Building a superpotential for the hyperbolic screened Coulomb potential, one function at a time

In the continuum in three dimensions, H = −½∇² + V(r) in atomic units, with V(r) = −0.4/sinh(0.4r). Bound the lowest level E with ℓ = 0 and with ℓ = 1 by factorizing H. Errors are relative to the binding energy.

Bounds are rounded outwards (lower ones down, upper ones up). Errors come from the printed numbers, unless stated otherwise.

For ℓ = 0 and any φ(r), let A = d/dr − 1/r + φ. On reduced radial functions H = ½A†A + L, where L = V + ½(φ′ + 2φ/r − φ²), so E ≥ inf L (Barta), as A†A ≥ 0. If the solution of Au = 0 has a finite norm and energy, it gives the upper bound ⟨L⟩. Maximizing inf L is a convex problem. Of 27 candidate terms, each step adds the one that does best and can be rounded and proved in interval arithmetic, with near ties going to the shorter formula. A few of the others, picked by rank, are compared with it, using unrounded and uncertified optima. The tables give each step's bounds, L at a few radii, and the time to round and prove the lower bound. Errors are measured from the middle of the node count's interval.

1. Alone, a constant leaves an error of 7.8%. Using 1/(5 + r) instead would make it 2.7 times as large, and using e^(−0.2r) instead would make it 3.1 times as large. With φ = 1, L = 1/r − 0.5 − 0.4/sinh(0.4r) ≥ −0.5, tightest at r = 0 and ∞. Here u = r exp(−r).
2. Adding 1/(5 + r) removes 58% of the error. That gain would be 97% as large with e^(−0.2r), 30% with 1/r and under 1% with r e^(−r). With φ = 0.977 + 0.3/(5 + r), L = 0.977/r − 0.4772645 − 0.4/sinh(0.4r) + 0.3/(r(5 + r)) − 0.2931/(5 + r) − 0.195/(5 + r)² ≥ −0.479, tightest at r ≈ 1.0 and ∞. Here u = r (5 + r)^(−0.3) exp(−0.977r).
3. Adding r/(25 + r²) removes 98% of the error. That gain would be 99% as large with r e^(−0.04r²), 81% with e^(−0.5r) and under 1% with 1/r. With φ = 0.963 + 0.19/(5 + r) + 0.722r/(25 + r²), L = 0.963/r − 0.4636845 − 0.4/sinh(0.4r) + 0.19/(r(5 + r)) − 0.18297/(5 + r) + 1.083/(25 + r²) − 0.695286r/(25 + r²) − 0.11305/(5 + r)² − 0.13718r/((5 + r)(25 + r²)) − 0.982642r²/(25 + r²)² ≥ −0.46409, tightest at r ≈ 0.51 and 2.0.

A validated node count gives −0.46376957 < E < −0.46376956.
step | lower | error | upper | error | L(0.2) | L(0.65) | L(1.3) | L(2.3) | L(4) | time
1 | −0.5 | 7.8% | −0.46321 | 0.12% | −0.495 | −0.483 | −0.466 | −0.444 | −0.418 | 10 ms
2 | −0.479 | 3.3% | −0.46356 | 0.045% | −0.362 | −0.472 | −0.476 | −0.457 | −0.428 | 30 ms
3 | −0.46409 | 0.069% | −0.4637683 | 0.00027% | −0.46261 | −0.46404 | −0.46392 | −0.46400 | −0.46002 | 60 ms

Refitting without one term multiplies the final unrounded error by 12 (a constant), 120 (1/(5 + r)) and 45 (r/(25 + r²)).

For ℓ = 1, L = V + ½(φ′ + 4φ/r − φ²).

1. Alone, 1/(20 + r) leaves an error of 31%. Using e^(−0.05r) instead would make it 1.2 times as large, and using 1/√r instead would make it 3.8 times as large. With φ = 14/(20 + r), L = −0.4/sinh(0.4r) + 28/(r(20 + r)) − 105/(20 + r)² ≥ −0.0598, tightest at r ≈ 3.6. Here u = r² (20 + r)⁻¹⁴.
2. Adding 1/(5 + r) removes 84% of the error. That gain would be 96% as large with r/(1 + r²). With φ = 20.1/(20 + r) − 2.52/(5 + r), L = −0.4/sinh(0.4r) − 5.04/(r(5 + r)) + 40.2/(r(20 + r)) − 1.9152/(5 + r)² + 50.652/((20 + r)(5 + r)) − 212.055/(20 + r)² ≥ −0.0479, tightest at r ≈ 3.1 and 14. Here u = r² (5 + r)^(2.52) (20 + r)^(−20.1).
3. Adding r/√(1 + r²) removes 69% of the error. That gain would be 95% as large with r e^(−r). With φ = 32/(20 + r) − 4.65/(5 + r) − 0.2616r/√(1 + r²), φ′ = −32/(20 + r)² + 4.65/(5 + r)² − 0.2616/(1 + r²)^(3/2) and L ≥ −0.04633, tightest at r ≈ 3.4 and 8.7.

A validated node count gives −0.04561247 < E < −0.04561246.
step | lower | error | upper | error | L(1) | L(2.5) | L(4.2) | L(6.7) | L(10) | time
1 | −0.0598 | 31% | −0.0443 | 2.9% | 0.1214 | −0.0500 | −0.0583 | −0.0459 | −0.0380 | 20 ms
2 | −0.0479 | 5.0% | −0.0456048 | 0.017% | −0.0316 | −0.0473 | −0.0466 | −0.0440 | −0.0458 | 40 ms
3 | −0.04633 | 1.6% | u ∉ L² | – | −0.02306 | −0.04630 | −0.04628 | −0.04616 | −0.04615 | 0.1 s

At step 3 the dual optimum (uncertified), the lowest-energy distribution that these terms can't rule out, puts probabilities 0.370, 0.228 and 0.402 at r ≈ 2.43, 3.28 and 8.69. Its ⟨r⟩ ≈ 5.14 and ⟨V⟩ ≈ −0.194 compare with the true 4.60 and −0.196.

These factorizations alone put the excitation energy between 0.4174 and 0.4185.